The Ising ferromagnet in a field on a two-dimensional net with coordination 5 and 6, from its Lee–Yang zeros

The infinite net has sites A, B, C and D in each cell (r₁,r₂). The bonds are A–B, A–C, A–C(0,−1), A–D, A–D(0,−1), B–C, B–C(−1,0), B–C(−1,−1), B–D, B–D(0,−1), C–D and their translates, where a bare letter means cell 0. Relative to all spins up, each bond of unlike spins has weight u = e^(−2βJ) = 3/4, and each down spin z = e^(−2βh) = 1/2. Bound p = lim (ln Z)/N per site.

Bounds are rounded outwards (lower ones down, upper ones up), and the table's gaps come from the printed numbers.

By Lee and Yang all zeros lie at z = e^(iθ), so p is the mean of g(x) = ½ ln(1/4 + (1/2)x) over x = 2 − 2cos θ in [0, 4], and g's derivatives alternate in sign. The cluster expansion p = Σ bₖzᵏ gives cₖ = ⟨cos kθ⟩ = −k bₖ, and then ⟨x⟩ = 2 − 2c₁, ⟨x²⟩ = 6 − 8c₁ + 2c₂, and so on.

A cell has two sites of coordination 5 and two sites of coordination 6, eleven bonds, six triangles and ten four-rings. Expanding the density of down spins on Weitz's tree of self-avoiding walks gives, per cell of four sites:
4b₁ = 2u⁵ + 2u⁶, so c₁ ≈ −0.2076
4b₂ = 2u⁸ + 6u⁹ − 6u¹¹ − 4u¹², so c₂ ≈ −0.1353
4b₃ = 4u¹⁰ + 4u¹¹ + 6u¹² + 10u¹³ − 24u¹⁴ − (124/3)u¹⁵ + 2u¹⁶ + 28u¹⁷ + (38/3)u¹⁸, so c₃ ≈ −0.1078
4b₄ = u¹⁰ + 2u¹¹ + 3u¹² + 4u¹³ + 18u¹⁴ + 4u¹⁵ − 6u¹⁶ − 32u¹⁷ − 181u¹⁸ − 106u¹⁹ + 259u²⁰ + 272u²¹ − 46u²² − 144u²³ − 49u²⁴, so c₄ ≈ −0.08012
4b₅ = 2u¹¹ + 2u¹³ + 12u¹⁴ + 10u¹⁵ + 4u¹⁶ + 22u¹⁷ + 34u¹⁸ − 122u¹⁹ − 220u²⁰ − 358u²¹ − 578u²² + 810u²³ + 2466u²⁴ + (2502/5)u²⁵ − 2408u²⁶ − 1644u²⁷ + 478u²⁸ + 778u²⁹ + (1062/5)u³⁰, so c₅ ≈ −0.04385
4b₆ = u¹² + 2u¹³ + 3u¹⁴ + 14u¹⁵ + u¹⁶ + 22u¹⁷ + 66u¹⁸ + 2u¹⁹ − 121u²⁰ − 58u²¹ − 235u²² − 1294u²³ − (3400/3)u²⁴ + 72u²⁵ + 2277u²⁶ + 10224u²⁷ + 9017u²⁸ − 14728u²⁹ − 24920u³⁰ + 656u³¹ + 20073u³² + 9428u³³ − 4039u³⁴ − 4340u³⁵ − (2971/3)u³⁶, so c₆ ≈ −0.01524
The next cₖ are about 0.00431, 0.0206.

For k = 0, 1, …, the moments mₖ = ⟨xᵏ⟩ begin 1, 9893/4096, then about 7.39052, 24.8212, 87.2436, 314.925. The means of (4 − x)xᵏ begin 6491/4096, then about 2.27062, 4.74087, 12.0412, 34.0491. These means, and the rules and series below, use the unrounded cₖ.

A Gauss, Radau or Lobatto rule replaces the spectrum by a few weighted nodes with the same moments up to order K, fixing none, one or both ends of x's range as nodes. The others are the roots of a polynomial that is orthogonal under the weight which vanishes at those ends. The rule integrates a Hermite interpolant of g, whose remainder has one sign, so rules with a node at 0 give lower bounds and the others upper bounds.
K = 1: Lobatto gives 0.3962 g(0) + 0.6038 g(4) ≈ −0.275 + 0.245, so p ≥ −0.030.
   Gauss gives g(2.415), so p ≤ 0.189.
K = 2: Radau gives 0.2107 g(0) + 0.7893 g(3.060) ≈ −0.1460 + 0.2276, so p ≥ 0.081.
   Radau gives 0.6173 g(1.433) + 0.3827 g(4) ≈ −0.0105 + 0.1552, so p ≤ 0.145.
K = 3: Lobatto gives 0.1243 g(0) + 0.5688 g(2.088) + 0.3069 g(4) ≈ −0.086 + 0.073 + 0.124, so p ≥ 0.111.
   Gauss, from the roots of x² − 4.4774x + 3.4237, gives 0.4299 g(0.9785) + 0.5701 g(3.499) ≈ −0.0649 + 0.1975, so p ≤ 0.133.
K = 4: Radau, from the roots of x² − 5.117x + 5.381, gives 0.07662 g(0) + 0.43723 g(1.479) + 0.48615 g(3.638) ≈ −0.0531 − 0.0023 + 0.1767, so p ≥ 0.1213.
   Radau, from the roots of x² − 3.528402x + 2.063957, gives 0.32174 g(0.74026) + 0.44223 g(2.7881) + 0.23603 g(4) ≈ −0.07687 + 0.10993 + 0.09570, so p ≤ 0.1288.

Gaps are relative to the last row's midpoint, p ≈ 0.127.
K | p ≥ | p ≤ | gap/p
5 | 0.1247 | 0.1275 | 2.2%
6 | 0.1259 | 0.1271 | 0.94%
7 | 0.12646 | 0.12687 | 0.32%
8 | 0.12664 | 0.12681 | 0.13%
These rules and 8 exact moments took 2 s. Up to K = 1 the lower rules don't beat the trivial p ≥ 0. The cluster expansion begins with about 0.1038 + 0.01691 + 0.004493 + 0.001252 ≈ 0.1265. Over a range of z, K = 8 gives:
z | p ≥ | p ≤
1/10 | 0.021478 | 0.021479
1/4 | 0.056787 | 0.056788
1/2 | 0.12664 | 0.12681
3/4 | 0.2138 | 0.2174
9/10 | 0.270 | 0.284

The magnetization is M = ⟨(3/4)/(1/4 + (1/2)x)⟩. That function's derivatives have the opposite signs, so the K = 8 rules swap sides and give 0.6844 ≤ M ≤ 0.6870. Using only |cₖ| ≤ 1 beyond order 8 would leave a gap of 0.00079 in p, 4.6 times the one in the row K = 8.